Uncertainty principles compared for a three-term power-law potential in four dimensions

A particle in four dimensions has H = −∇² + V with V = 4r² − 2/r + 16/r² (ħ²/2m = 1). E₀ is its lowest energy with angular momentum ℓ = 2. Find which inequalities for the kinetic energy T bound E₀, and how well.

Bounds are rounded outwards (lower ones down, upper ones up). Gaps and percentages come from the rounded numbers as printed.

Writing ψ = r²Yf(r), with Y a spherical harmonic, makes f a radial function in 8 dimensions, with ∇²f = f″ + 7f′/r and weight r⁷.

The radial field r^q has divergence (q + 7)r^(q − 1), so Cauchy–Schwarz gives 4T⟨r^(2q)⟩ ≥ (q + 7)²⟨r^(q − 1)⟩². The power means ⟨r^k⟩^(1/k) grow with k.

Hardy, q = −1. T ≥ 9⟨1/r²⟩, so H ≥ U = 4r² − 2/r + 25/r², and
  r²(U − 56/3) = 4r⁴ − 56r²/3 − 2r + 25 = 4(r² − 29/12)² + (2/3)(r − 3/2)² + 5/36 ≥ 0
gives E₀ ≥ 56/3 > 18.6666.

Coulomb, q = 0. With s = 1/⟨1/r⟩, T ≥ 49/(4s²), while ⟨r²⟩ ≥ s², ⟨1/r⟩ = 1/s and ⟨1/r²⟩ ≥ 1/s². So ⟨H⟩ ≥ F = 4s² − 2/s + 113/(4s²), and
  s²(F − 20) = 4s⁴ − 20s² − 2s + 113/4 = 4(s² − 31/12)² + (2/3)(s − 3/2)² + 1/18 ≥ 0
gives E₀ ≥ 20.

Heisenberg, q = 1. With s = √⟨r²⟩, T ≥ 16/s². But ⟨1/r⟩ ≥ 1/s points the wrong way for −2/r, so the minimum of 4s² − 2/s + 32/s², about 21.43, is not shown to be a bound.

Sharing T. A share α holds off the attraction, as αT − 2⟨1/r⟩ ≥ −4/(49α) by q = 0, and the rest uses q = 1, with s = √⟨r²⟩ and T ≥ 16/s². The best share is near 0.12. For α = 1/6 the rest is at least F = 4s² + 88/(3s²), and
  s²(F − 173/8) = 4s⁴ − 173s²/8 + 88/3 = 4(s² − 173/64)² + 325/3072 ≥ 0
gives E₀ ≥ −24/49 + 173/8 = 8285/392 > 21.1352.

Upper bound. The mean energy of any trial state is at least E₀. The state f = r² e^(−a²r²/2) has ⟨rⁿ⁺²⟩/⟨rⁿ⟩ = (n + 12)/(2a²) and ⟨r⟩ = 693√π/(512a), and kinetic energy 14a²/5. So ⟨H⟩ = 14a²/5 + 24/a² − 63√π·a/128 + 16a²/5, which has a minimum near a = 1.43, and a = 17/12 gives E₀ ≤ 2023/360 + 3456/289 − 357√π/512 + 289/45 < 22.7643.

So 21.1352 ≤ E₀ ≤ 22.7643, a gap of 20% of the height above the bottom of the well (8.19). Numerically (uncertified) E₀ ≈ 22.75743. On the same scale the lower bounds 18.6666, 20.0000 and 21.1352 miss it by 50%, 34% and 20%, and the upper by 0.084%.